Where Temple's bound loses for ¹A₁, ³B₂ and ¹B₂ in Li₂H⁵⁺ (isosceles triangle with apex angle 150°, R = 1 bohr)

Two electrons move in the continuum around fixed nuclei: Li(1) and Li(2) are each a distance R from H, at an angle of 150°, where R = 1. In atomic units Ĥ = h₁ + h₂ + 1/r₁₂, with h = −∇²/2 − 3/r_Li(1) − 1/r_H − 3/r_Li(2). Energies omit the nuclear repulsion, 2·3/1 + 9/1.9319 ≈ 10.659. The point group is C2v, with Li(1) at (0, 0.97, −0.04), H at (0, 0, 0.22) and Li(2) at (0, −0.97, −0.04). In each of the sectors ¹A₁ (totally symmetric), ³B₂ (transforming like y) and ¹B₂, the levels are E₀ ≤ E₁ ≤ …, with each multiplet counted once. How is a trial function's residual spread over kinetic energy, and what does weighting it gain?

Bounds are rounded outwards (lower ones and ρ down, upper ones up), and gaps and percentages come from the printed numbers. Gaps, w and w·m are rounded up, and shares of ‖r‖² down.

Certified lower bounds on the levels of h include −7.333 (1a₁), −6.960 (1b₂), −4.218 (2a₁) and −3.550 (3a₁). Their sums bound the levels of Ĥ, as the repulsion is positive. Bazley's projection, 1/r₁₂ ≥ (Q r₁₂ Q)⁻¹ with Q spanned by the pairs of 43 orbitals, restores part of it:

sector | some low configurations without repulsion | Bazley's E₀ ≥ | Bazley's E₁ ≥
¹A₁ | (1a₁)² −14.666, (1b₂)² −13.920, 1a₁ 2a₁ −11.551 | −13.839 | −12.606
³B₂ | 1a₁ 1b₂ −14.293, 1b₂ 2a₁ −11.178, 1b₂ 3a₁ −10.510 | −13.721 | −10.405
¹B₂ | 1a₁ 1b₂ −14.293, 1b₂ 2a₁ −11.178, 1b₂ 3a₁ −10.510 | −12.742 | −10.212

For a normalized ψ of K symmetrized correlated Gaussians, λ = ⟨Ĥ⟩ is an upper bound and r = (Ĥ − λ)ψ is the residual. If λ < ρ ≤ E₁, then (Ĥ − E₀)(Ĥ − ρ) ≥ 0, which gives Temple's E₀ ≥ λ − ‖r‖²/(ρ − λ). Even with half its kinetic energy, h is certified to stay above −13.1. So with T the electrons' kinetic energy and any s > 0, Ĥ + c ≥ (T + s)/2 for c = 26.2 + s/2. Dividing the product by Ĥ + c discounts the residual's short wavelengths, and gives the weighted bound E₀ ≥ λ − μ(ρ + c)/(ρ − λ) for a certified μ ≥ 2⟨r|(T + s)⁻¹|r⟩. Both norms are rounded up far enough to cover the rounding of λ.

Both norms come from m(t) = ⟨r|exp(−tT)|r⟩, in which kinetic energies above about 1/t are damped: ‖r‖² = m(0), and μ must be at least 2∫exp(−st)m(t)dt over t > 0. That integrand is convex, so trapezoids overestimate it, and any μ ≥ Σ w·m will do. The weight w is exp(−st) times the lengths of the intervals beside t, with 2/s for the unbounded one. Each sector's first table has m for several bases, and that sum for the largest, all rounded up. Its second compares some smaller bases' gaps with their error, estimated by the height δ of their λ above the best one.

¹A₁ has ρ = −12.606, s = 5 and c = 28.7:

t | m, K = 16 | m, K = 64 | m, K = 256 | w | w·m
0 | 8.40 | 1.53 | 0.328 | 1.00×10⁻⁶ | 3.28×10⁻⁷
1×10⁻⁶ | not computed | not computed | 0.00761 | 5.00×10⁻⁶ | 3.81×10⁻⁸
5×10⁻⁶ | not computed | 0.243 | 0.00229 | 1.90×10⁻⁵ | 4.36×10⁻⁸
2×10⁻⁵ | not computed | 0.105 | 0.000911 | 9.50×10⁻⁵ | 8.66×10⁻⁸
0.0001 | 1.97 | 0.0320 | 0.000364 | 0.000480 | 1.75×10⁻⁷
0.0005 | 0.834 | 0.00797 | 0.000153 | 0.00190 | 2.91×10⁻⁷
0.002 | 0.288 | 0.00271 | 6.15×10⁻⁵ | 0.00941 | 5.79×10⁻⁷
0.01 | 0.0643 | 0.000749 | 1.55×10⁻⁵ | 0.0457 | 7.09×10⁻⁷
0.05 | 0.0114 | 0.000114 | 2.19×10⁻⁶ | 0.148 | 3.25×10⁻⁷
0.2 | 0.00125 | 1.22×10⁻⁵ | 2.03×10⁻⁷ | 0.203 | 4.13×10⁻⁸

The sum is at most 2.62×10⁻⁶. With μ = 2.62×10⁻⁶ and λ = −13.8028982 the gap is 2.62×10⁻⁶·16.094/1.1968982 ≤ 0.0000353, against Temple's 0.328/1.1968982 ≤ 0.275. So E₀ ∈ [−13.8029335, −13.8028982].

K | λ | δ | ‖r‖² | μ | Temple gap/δ | weighted gap/δ
1 | −12.839 | 0.964 | 48.0 | 1.54 | 214 | 110
2 | −13.513 | 0.290 | 42.5 | 0.495 | 162 | 30
4 | −13.682 | 0.121 | 28.6 | 0.175 | 220 | 22
8 | −13.777 | 0.0259 | 18.2 | 0.0531 | 600 | 28

³B₂ has ρ = −10.405, s = 5 and c = 28.7:

t | m, K = 8 | m, K = 32 | m, K = 128 | w | w·m
0 | 13.4 | 3.01 | 0.475 | 1.00×10⁻⁶ | 4.75×10⁻⁷
1×10⁻⁶ | not computed | not computed | 0.0277 | 5.00×10⁻⁶ | 1.39×10⁻⁷
5×10⁻⁶ | not computed | not computed | 0.00854 | 1.90×10⁻⁵ | 1.63×10⁻⁷
2×10⁻⁵ | not computed | 0.284 | 0.00286 | 9.50×10⁻⁵ | 2.72×10⁻⁷
0.0001 | 4.41 | 0.0924 | 0.000865 | 0.000480 | 4.16×10⁻⁷
0.0005 | 1.49 | 0.0311 | 0.000248 | 0.00190 | 4.72×10⁻⁷
0.002 | 0.608 | 0.00952 | 8.54×10⁻⁵ | 0.00941 | 8.04×10⁻⁷
0.01 | 0.164 | 0.00240 | 2.08×10⁻⁵ | 0.0457 | 9.51×10⁻⁷
0.05 | 0.0284 | 0.000386 | 2.64×10⁻⁶ | 0.148 | 3.91×10⁻⁷
0.2 | 0.00387 | 3.95×10⁻⁵ | 2.62×10⁻⁷ | 0.203 | 5.32×10⁻⁸

The sum is at most 4.14×10⁻⁶. With μ = 4.14×10⁻⁶ and λ = −13.6922542 the gap is 4.14×10⁻⁶·18.295/3.2872542 ≤ 0.0000231, against Temple's 0.475/3.2872542 ≤ 0.145. So E₀ ∈ [−13.6922773, −13.6922542].

K | λ | δ | ‖r‖² | μ | Temple gap/δ | weighted gap/δ
2 | −13.476 | 0.216 | 43.1 | 0.440 | 65 | 12
4 | −13.623 | 0.0693 | 28.3 | 0.136 | 127 | 11
8 | −13.681 | 0.0113 | 13.4 | 0.0245 | 362 | 12
16 | −13.6905 | 0.00175 | 7.29 | 0.00403 | 1268 | 13
32 | −13.69208 | 0.000174 | 3.01 | 0.000456 | 5263 | 15

¹B₂ has ρ = −10.212, s = 5 and c = 28.7:

t | m, K = 16 | m, K = 64 | m, K = 256 | w | w·m
0 | 7.69 | 1.24 | 0.299 | 1.00×10⁻⁶ | 2.99×10⁻⁷
1×10⁻⁶ | not computed | not computed | 0.00996 | 5.00×10⁻⁶ | 4.98×10⁻⁸
5×10⁻⁶ | not computed | 0.170 | 0.00289 | 1.90×10⁻⁵ | 5.50×10⁻⁸
2×10⁻⁵ | not computed | 0.0873 | 0.00105 | 9.50×10⁻⁵ | 9.98×10⁻⁸
0.0001 | 1.71 | 0.0349 | 0.000396 | 0.000480 | 1.91×10⁻⁷
0.0005 | 0.652 | 0.0101 | 0.000152 | 0.00190 | 2.89×10⁻⁷
0.002 | 0.272 | 0.00347 | 5.86×10⁻⁵ | 0.00941 | 5.52×10⁻⁷
0.01 | 0.0662 | 0.000849 | 1.56×10⁻⁵ | 0.0457 | 7.13×10⁻⁷
0.05 | 0.00952 | 0.000130 | 2.50×10⁻⁶ | 0.148 | 3.70×10⁻⁷
0.2 | 0.00120 | 1.72×10⁻⁵ | 2.51×10⁻⁷ | 0.203 | 5.10×10⁻⁸

The sum is at most 2.67×10⁻⁶. With μ = 2.68×10⁻⁶ and λ = −12.5930481 the gap is 2.68×10⁻⁶·18.488/2.3810481 ≤ 0.0000209, against Temple's 0.299/2.3810481 ≤ 0.126. So E₀ ∈ [−12.5930690, −12.5930481].

K | λ | δ | ‖r‖² | μ | Temple gap/δ | weighted gap/δ
1 | −11.787 | 0.806 | 39.5 | 1.35 | 31 | 20
2 | −12.352 | 0.241 | 35.0 | 0.425 | 68 | 15
4 | −12.501 | 0.0920 | 24.8 | 0.170 | 118 | 15
8 | −12.565 | 0.0280 | 13.3 | 0.0505 | 202 | 14
16 | −12.5886 | 0.00445 | 7.69 | 0.0101 | 727 | 18

At most 2.72 m(t) of ‖r‖² can lie at kinetic energies T < 1/t, so the rest lies higher. That share is shown for the largest basis, using a lower bound on its ‖r‖². The table also gives the factors by which the error and the two norms fall as K grows, and the enclosure's width relative to the ionization energy (the ion's ground energy, from a separate trial function, less this level's upper bound: −7.321 + 13.802 = 6.481 for ¹A₁, −7.321 + 13.692 = 6.371 for ³B₂, −7.321 + 12.593 = 5.272 for ¹B₂).

sector | share of ‖r‖² | K | δ falls by | μ by | ‖r‖² by | width | seconds for the largest basis
¹A₁ | 1 − 2.72·0.00761/0.326 ≥ 93% at T > 1000000 | 2 → 8 | 11 | 9.3 | 2.3 | 0.00054% | 45
³B₂ | 1 − 2.72·0.0277/0.474 ≥ 84% at T > 1000000 | 8 → 32 | 65 | 54 | 4.5 | 0.00036% | 13
¹B₂ | 1 − 2.72·0.00996/0.297 ≥ 90% at T > 1000000 | 4 → 16 | 21 | 17 | 3.2 | 0.00040% | 47